Random pinning in a harmonic ladder with unequal legs: the zero-point energy

Atoms of mass 1 (A) and 1/2 (B) on the infinite ladder with unequal legs (one leg of A sites and one of B sites) have one displacement x each. An A site (1/2 of all) has 2 AA bonds and 1 rung bond, and a B site has 2 BB bonds and 1 rung bond. A bond costs ½K(x_i − x_j)², with K = 4 (AA), 1 (BB) and 2 (rung), and each site has a tether 4x². Independently, with probability 1/4, each tether is removed.
Bound the quantum ground-state energy per atom, e, with ħ = 1.

Bounds and ranges, including those in percent, are rounded outwards (lower ends down, upper ends up). Gaps and other percentages come from the printed bounds.

Let ξ = 1 or 0 be the factor on a tether's stiffness, so that ξ_k = ⟨ξᵏ⟩ = 3/4 for every k ≥ 1. With D the force-constant matrix in mass-weighted coordinates, e = ½ tr √D per atom. This is 2.263645 to 2.263646 if every ξ = 1, and 1.402207 to 1.402270 if every ξ = 0. It is jointly concave in the ξ's and, as a trace norm, jointly convex in their square roots. By Jensen's inequality, the uniform crystal with ξ = 3/4 gives e ≤ 2.091, and that with ξ = 9/16 = ⟨√ξ⟩² gives e ≥ 1.949. Raising one ξ lowers D^(−1/2), and with it the slope of e in any other, so e is also concave in the probability. Two pure domains thus give e ≥ 3/4 × 2.263645 + 1/4 × 1.402207 ≥ 2.048.

At most μ₀ = 1 mode per atom can have ω > 0. The moments μ_k = tr Dᵏ per atom are sums over closed walks on the atoms. Staying has the weight (10 + 8ξ)/m on A and (4 + 8ξ)/m on B, and stepping along a bond −K/m. Using one tether j times brings a factor ξ_j:
μ₁ = 9 + 12ξ₁ = 18
μ₂ = 110 + 208ξ₁ + 160ξ₂ = 386
μ₃ = 1548 + 3600ξ₁ + 4032ξ₂ + 2304ξ₃ = 9000
μ₄ = 23864 + 64128ξ₁ + 81664ξ₂ + 6144ξ₁² + 75776ξ₃ + 34816ξ₄ = 219608

Now 2e sums ω over the modes, and μ_k sums ω²ᵏ. By Hölder's inequality, e ≤ ½√(μ₀μ₁) ≤ 2.1214 and e ≥ ½√(μ₁³/μ₂) ≥ 1.9435. Polynomials that are nonnegative for ω ≥ 0 and have no odd power beyond ω, summed over the modes, do better:
(ω − 3)²(ω − 5)²(ω² + 16ω + 79) = ω⁶ − 83ω⁴ + 3811ω² − 15360ω + 17775 ≥ 0, so 30720e ≤ 17775μ₀ + 3811μ₁ − 83μ₂ + μ₃, or e ≤ 2.0617.
ω(ω − 3)²(ω − 5)²(79ω³ + 1264ω² + 7201ω + 15360) = 79ω⁸ − 5597ω⁶ + 145549ω⁴ − 2066175ω² + 3456000ω ≥ 0, so 6912000e ≥ 2066175μ₁ − 145549μ₂ + 5597μ₃ − 79μ₄, or e ≥ 2.0302.

Such polynomials with n double roots need the moments up to μ_2n, and the best roots are Gauss nodes. The moments are exact, from an expansion in the fluctuations of ξ with the listed number of terms.
n | μ_2n/μ_(2n−1) | terms | e ≥ | e ≤ | gap/upper bound | seconds from n − 1 to n
2 | 24.4 | 30 | 2.0352 | 2.0617 | 1.3% | 0.001
3 | 25.7 | 78 | 2.0519 | 2.0576 | 0.28% | 0.001
4 | 26.5 | 188 | 2.05549 | 2.05690 | 0.069% | 0.001
5 | 27.0 | 432 | 2.05634 | 2.05679 | 0.022% | 0.002
6 | 27.5 | 958 | 2.056610 | 2.056752 | 0.0069% | 0.003
8 | 28.0 | 4366 | 2.056722 | 2.056742 | 0.00097% | 0.01
9 | 28.2 | 9088 | 2.056733 | 2.056741 | 0.00039% | 0.02
In all, 2.056733 ≤ e ≤ 2.056741.

The random mixture lies 0.411% to 0.413% above two pure domains. At other probabilities, with n = 15:
probability | μ₁ | μ₂ | e ≥ | e ≤ | excess over domains
0.1 | 19.8 | 441.2 | 2.181247 | 2.181248 | 0.171% to 0.173%
0.5 | 15 | 294 | 1.846239 | 1.846243 | 0.724% to 0.727%
0.75 | 12 | 202 | 1.630275 | 1.630337 | 0.782% to 0.790%
0.9 | 10.2 | 146.8 | 1.49585 | 1.49626 | 0.50% to 0.54%